A strict-correlation bound on the ground state of six electrons hopping on 8 sites of a honeycomb lattice

A finite lattice model has six spin-½ electrons, at most two per site. Along two unit vectors at 60°, the sites are A (2,0), B (4,0), C (2,1), D (3,1), E (1,2), F (1,3), G (2,3), H (0,4):

  A   B
   C D
  E
   F G
  H

The softened Coulomb pair energy 500/√(r² + 9) is rounded to w = 158, 144, 139, 125, 118, 109, 100 at squared distances r² = 1, 3, 4, 7, 9, 12, 16. A pair on one site has w = 167. With n_i counting the particles on site i, the Hamiltonian is Ĥ = T + W, where W is the total repulsion and T hops with amplitude −t = −8 along the bonds AC, BD, CD, CE, EF, FG, FH. E₀ is its lowest eigenvalue.

Bounds are rounded outwards (lower ones down, upper ones up). Gaps come from the printed numbers.

The pair energies are
    A   B   C   D   E   F   G   H
A 167 139 158 144 144 125 118 109
B     167 144 158 125 118 125 100
C         167 158 158 144 139 125
D             167 144 139 144 118
E                 167 158 144 144
F                     167 158 158
G                         167 144
H                             167

Upper bounds. Without hopping, the best configuration (list of occupied sites) is ABBGHH, with repulsion 1886, so E₀ ≤ 1886. A trial vector from diagonalizing 3136 states of least |S_z| gives E₀ ≤ 1877.443, with ⟨n⟩ = A 0.98, B 1.95, C 0.02, D 0.05, E 0.01, F 0.14, G 0.88, H 1.96 (rounding makes them total 5.99). Gaps are relative to the 8.557 that hopping gains.

Lower bounds. For any potential u, Ĥ = (T + Σ u_i n_i) + (W − Σ u_i n_i). The first part describes free fermions, and is at least the sum of its lowest filled levels, which are rounded down here. The second is classical, and is at least its minimum over the 784 configurations.
1. Take u = 0. The filled levels sum to −2·16.337 − 2·12.162 − 2·5.763 = −68.524. The classical minimum is 1886, at ABBGHH. So E₀ ≥ 1817.476 (gap 701%).
2. Take the mean field of the trial occupations, Σ_{j≠i} w_ij ⟨n_j⟩ + 83.5⟨n_i⟩, rounded and shifted: u = (76, 10, 210, 211, 203, 200, 125, 0). The filled levels sum to −2·0.321 + 2·9.681 + 2·75.520 = 169.760. The classical minimum is 2256 − 1235 = 1021, at CDDEFF. So E₀ ≥ 1190.760 (gap 8025%).
3. Maximize over u, which is Kohn–Sham theory with the strictly correlated functional, and round: u = (29.9, 20.9, 71, 66, 57, 52, 31, 0). The filled levels sum to −2·1.276 + 2·19.479 + 2·28.132 = 92.670. The classical minimum is 1930 − 146.7 = 1783.3, at AABDHH (tied with ABBCHH, ABBEHH, ABBFFH, ABBFHH and ABBGHH). So E₀ ≥ 1875.970 (gap 17%).

Before u is rounded, mixtures of the free ground states and of the classical minima share one density, A 1.06, B 1.94, C 0.05, D 0.06, E 0.02, F 0.15, G 0.76, H 1.95 (uncertified; rounding makes them total 5.99). The gap of 1.473 has two sources: the trial vector lies 0.610 above step 3's sum of levels and 0.863 above its classical minimum. Eight of the vector's likeliest configurations are
configuration | repulsion W | Σu | W − Σu above its minimum | probability
ABBGHH | 1886 | 102.7 | 0 | 0.793
ABBFHH | 1907 | 123.7 | 0 | 0.100
ABDGHH | 1937 | 147.8 | 5.9 | 0.038
ABBFGH | 1943 | 154.7 | 5 | 0.030
BBCGHH | 1949 | 143.8 | 21.9 | 0.013
ABBEHH | 1912 | 128.7 | 0 | 0.0089
ABDFHH | 1960 | 168.8 | 7.9 | 0.0046
ABBFFH | 1959 | 175.7 | 0 | 0.0023

Changing the hopping, with u optimized anew and each gap relative to that hopping's gain:
t | E₀ ≥, with u = 0 | E₀ ≥, best u | E₀ ≤ | gap
3 | 1860.3 | 1884.590 | 1884.766 | 14%
8 | 1817.4 | 1875.970 | 1877.443 | 17%
10 | 1800.3 | 1870.35 | 1872.80 | 19%
30 | 1629.0 | 1763.11 | 1776.39 | 12%
100 | 1029.4 | 1216.76 | 1234.83 | 2.8%
300 | −683.6 | −475.86 | −459.10 | 0.71%